⁴⁵Sc in the d3/2–f7/2 shell model with a surface delta force

⁴⁵Sc is modelled as five protons and eight neutrons outside an inert ³²S core, in the finite basis of the orbits 0d3/2 and 0f7/2 at ε = 0 and 2.9 MeV. They interact only through the surface delta force −4πA δ(Ω₁₂), with all radial integrals set to 1 and A = 0.6 MeV. Bound the ground-state energy E, the lowest of 31,051 levels.

Bounds are rounded outwards (lower ones down, upper ones up). Gaps come from the printed numbers.

Diagonal elements of the interaction V, in MeV:
d3/2–d3/2, J = 0…3: −1.20, −0.72, −0.24, −0.72
d3/2–f7/2, J = 2…5: −2.06, −0.69, −0.46, −0.87 (T = 0) and 0, −0.23, 0, −0.73 (T = 1)
f7/2–f7/2, J = 0…7: −2.40, −1.26, −0.57, −0.59, −0.28, −0.56, −0.14, −0.98
Between J = 0 pairs in d3/2, f7/2, V ≈ [−1.20, −1.70; −1.70, −2.40].

Average over all determinants of protons (d3/2)⁴ (f7/2)¹, neutrons (d3/2)⁴ (f7/2)⁴. Pair counts times means of the unrounded V, isospin 0 then 1, are 10·(−0.720) + 18·(−0.400) for d3/2–d3/2, 10·(−0.900) + 30·(−0.300) for d3/2–f7/2 and 2.25·(−0.800) + 7.75·(−0.343) for f7/2–f7/2. With Σε = 14.5, this centroid gives E ≤ −22.35.

H is the sum over 78 pairs of V + (ε₁ + ε₂)/12, whose lowest eigenvalues, with their (J, T), are at least −3.293 (0⁺, 1), −1.816 (2⁻, 0), −1.576 (1⁺, 0) and −0.831 (3⁺, 0). So E ≥ 78·(−3.293) ≥ −256.86. By Sasaki's bound one pair state holds at most (13 − 1)/2 = 6 pairs, so filling the multiplets gives E ≥ 18·(−3.293) + 30·(−1.816) + 18·(−1.576) + 12·(−0.831) ≥ −152.10.

Minimizing ⟨H⟩ over two-body density matrices that obey necessary conditions gives a lower bound. Coupled to good angular momentum, the matrix has 24 entries, with ⟨T²⟩ ≥ 15/4. D, Q and G require ⟨O†O⟩ ≥ 0 for O = aa, a†a† and a†a, and T1 and T2 require ⟨O†O + OO†⟩ ≥ 0 for a†a†a† and a†a†a, in blocks labelled by the rank, parity and isospin of O. Where a row's optimum clearly violates a block not yet imposed, one is named. The last row gives up isospin averaging, to fix exactly Z = 5 valence protons.
conditions | blocks, largest size | E ≥ | gap | violated eigenvalue | time
D | 16, 2 | −256.84 | 4562% | G(1⁺, 0): −7.1 | 20 ms
DQ | 32, 2 | −184.74 | 3128% | G(1⁺, 0): −4.5 | 40 ms
DG | 40, 2 | −32.42 | 100% | Q(0⁺, 1): −0.13 | 40 ms
DQG | 56, 2 | −32.05 | 93% | T2(3/2⁻, 1/2): −0.17 | 40 ms
+T1 | 89, 7 | −31.78 | 87% | T2(9/2⁻, 1/2): −0.11 | 90 ms
+T2 | 128, 20 | −29.85 | 49% | – | 0.3 s
+sharp Z | 142, 40 | −29.19 | 36% | – | 0.8 s
From above, Hartree–Fock (0.1 s) gives −23.86 and diagonalization in the better parity sector (15,520 states, 1 s) gives −27.38. So −29.19 ≤ E ≤ −27.38 MeV, with the lower bound from the +sharp Z row, whose own certificate isn't printed. Gaps to that upper bound are shares of 5.03 MeV, the trial state's gain below the centroid.

In the trial state, the DQG certificate's squares make up its gap of 4.67 MeV (G 91%, D 5%, Q 4%). Of its 24 G blocks, these matter most. Listed, from unrounded values, are the lowest eigenvalue at the DQ optimum, the MeV lost if the block is dropped, its squares' value in the trial state, and the main transitions in its leading square.
block | eigenvalue | loss | value | transitions
(3⁺, 0) | −4.50 | 4.7 | 0.45 | 87% f7/2→f7/2, 13% d3/2→d3/2
(1⁺, 0) | −4.50 | 3.5 | 0.37 | 69% f7/2→f7/2, 31% d3/2→d3/2
(2⁻, 1) | −1.01 | 3.3 | 1.11 | 83% f7/2→d3/2, 17% d3/2→f7/2
(5⁺, 0) | −4.50 | 2.7 | 0.36 | 100% f7/2→f7/2
(2⁻, 0) | −3.89 | 1.9 | 0.18 | 85% f7/2→d3/2, 15% d3/2→f7/2
(4⁻, 0) | −3.89 | 1.6 | 0.19 | 93% f7/2→d3/2, 7% d3/2→f7/2
(1⁺, 1) | −1.17 | 1.5 | 1.18 | 66% f7/2→f7/2, 34% d3/2→d3/2
(5⁻, 0) | −3.89 | 0.33 | 0.17 | 75% f7/2→d3/2, 25% d3/2→f7/2

The orbits' occupations (uncertified), and the number of pairs in the fullest J = 0 isotriplet, with I the total spin:
optimum | d3/2 | f7/2 | pairs | ⟨I²⟩
DQ | 5.00 | 8.00 | 55.21 | −1235.3
DQG | 6.46 | 6.54 | 3.94 | 0.0
+T1 | 6.62 | 6.38 | 3.91 | 0.0
+T2 | 7.09 | 5.91 | 3.48 | 2.2
Hartree–Fock | 8.00 | 5.00 | 3.00 | 27.8
diagonalization | 7.33 | 5.67 | 3.20 | 15.8

With ⟨H⟩ ≤ −27.38 added, the last rung proves that the lowest state has, on average, 5.53 to 7.91 nucleons in d3/2 and 5.09 to 7.47 in f7/2. So d3/2 holds at least 0.09 fewer than the 8 of simple filling.